Anticommutation bounds for the Kitaev model in a field on a trivalent cage of 6 quadrilaterals, 2 pentagons and 2 heptagons

With Pauli matrices X, Y, Z on 16 sites, H is the sum of
−2XᵢXⱼ on i–j = 1–15, 2–14, 3–13, 4–5, 6–7, 8–9, 10–16, 11–12
−YᵢYⱼ on i–j = 1–4, 2–3, 5–16, 6–9, 7–8, 10–11, 12–13, 14–15
−2ZᵢZⱼ on i–j = 1–2, 3–4, 5–6, 7–12, 8–11, 9–10, 13–14, 15–16
−2Zᵢ on every site
Bound its lowest eigenvalue E₀.

Bounds, including those on the stars' eigenvalues, are rounded outwards (lower ones down, upper ones up). Percentages come from the printed bounds.

The 40 terms alone give E₀ ≥ −32×2 − 8×1 = −72. If strings P anticommute in pairs, (Σ cP)² = Σ c². Split H into such groups, and add up their minima:
  −2X₁X₁₅ − Y₁Y₄ − 2Z₁ ≥ −3
  −2X₂X₁₄ − Y₁₄Y₁₅ − 2Z₁₄ ≥ −3
  −2X₃X₁₃ − Y₂Y₃ − 2Z₃Z₄ ≥ −3
  −2X₄X₅ − Y₅Y₁₆ − 2Z₅ ≥ −3
  −2X₆X₇ − Y₆Y₉ − 2Z₅Z₆ ≥ −3
  −2X₈X₉ − Y₇Y₈ − 2Z₈Z₁₁ ≥ −3
  −2X₁₀X₁₆ − Y₁₀Y₁₁ − 2Z₁₀ ≥ −3
  −2X₁₁X₁₂ − Y₁₂Y₁₃ − 2Z₇Z₁₂ ≥ −3
  the 16 terms left, one by one, ≥ −32
So E₀ ≥ −8×3 − 16×2 ≥ −56.000.

Halving some terms between two groups does better:
  −X₁X₁₅ − 0.5Y₁Y₄ − 2Z₁ ≥ −√5.25
  −X₁X₁₅ − 0.5Y₁₄Y₁₅ − 2Z₁₅Z₁₆ ≥ −√5.25
  −X₂X₁₄ − 0.5Y₂Y₃ − 2Z₂ ≥ −√5.25
  −X₂X₁₄ − 0.5Y₁₄Y₁₅ − 2Z₁₄ ≥ −√5.25
  −X₃X₁₃ − 0.5Y₂Y₃ − 2Z₃Z₄ ≥ −√5.25
  −X₃X₁₃ − 0.5Y₁₂Y₁₃ − 2Z₁₃ ≥ −√5.25
  −X₄X₅ − 0.5Y₁Y₄ − 2Z₄ ≥ −√5.25
  −X₄X₅ − 0.5Y₅Y₁₆ − 2Z₅ ≥ −√5.25
  −X₆X₇ − 0.5Y₆Y₉ − 2Z₅Z₆ ≥ −√5.25
  −X₆X₇ − 0.5Y₇Y₈ − 2Z₇ ≥ −√5.25
  −X₈X₉ − 0.5Y₆Y₉ − 2Z₉ ≥ −√5.25
  −X₈X₉ − 0.5Y₇Y₈ − 2Z₈Z₁₁ ≥ −√5.25
  −X₁₀X₁₆ − 0.5Y₅Y₁₆ − 2Z₁₆ ≥ −√5.25
  −X₁₀X₁₆ − 0.5Y₁₀Y₁₁ − 2Z₉Z₁₀ ≥ −√5.25
  −X₁₁X₁₂ − 0.5Y₁₀Y₁₁ − 2Z₁₁ ≥ −√5.25
  −X₁₁X₁₂ − 0.5Y₁₂Y₁₃ − 2Z₇Z₁₂ ≥ −√5.25
  the 8 terms left, one by one, ≥ −16
So E₀ ≥ −16×√5.25 − 8×2 ≥ −52.661.

Or split H into stars, each with the field on a site and half of each of its bonds. Their lowest eigenvalues are at least −3.202 for {1…16}, so E₀ ≥ −51.232.

From above, take a stabilizer state with Z₁ = Z₂ = Z₃ = Z₄ = Z₅ = Z₆ = Z₇ = Z₈ = Z₉ = Z₁₀ = Z₁₁ = Z₁₂ = Z₁₃ = Z₁₄ = Z₁₅ = Z₁₆ = +1. Then Z₁Z₂ = Z₁·Z₂ = +1, Z₃Z₄ = Z₃·Z₄ = +1, Z₅Z₆ = Z₅·Z₆ = +1, Z₇Z₁₂ = Z₇·Z₁₂ = +1, Z₈Z₁₁ = Z₈·Z₁₁ = +1, Z₉Z₁₀ = Z₉·Z₁₀ = +1, Z₁₃Z₁₄ = Z₁₃·Z₁₄ = +1 and Z₁₅Z₁₆ = Z₁₅·Z₁₆ = +1. The other 16 terms average 0, as each anticommutes with one of these (X₁X₁₅ with Z₁, X₂X₁₄ with Z₂, X₃X₁₃ with Z₃, X₄X₅ with Z₄, X₆X₇ with Z₆, X₈X₉ with Z₈, X₁₀X₁₆ with Z₁₀, X₁₁X₁₂ with Z₁₁, …). So E₀ ≤ −24×2 = −48.

A Lanczos vector on 65,536 states certifies E₀ ≤ −50.47288. Relative to that upper bound, the groups are 4.3% off, the stars 1.5% and the stabilizer state 4.9%. A moment bound minimizes ⟨H⟩ requiring only ⟨O†O⟩ ≥ 0, for O in the span of 1 and:
  the 48 single Paulis (280 moments after symmetry): E₀ ≥ −52.797, 4.6% off
  the 40 terms, knowing only which anticommute (Lovász): E₀ ≥ −51.225, 1.5% off
  the terms, with their true products (716 moments, 0.1 s): E₀ ≥ −50.643, 0.34% off
  + all strings on a site or bond (4910 moments, 28 s): E₀ ≥ −50.4774, 0.0090% off

Uncertified means of each type of term:
term | Lovász | last relaxation | a ground state
XX | 0.312 | 0.246 | 0.245
YY | 0.156 | 0.122 | 0.121
ZZ | 0.937 | 0.926 | 0.926
Z | 0.937 | 0.961 | 0.962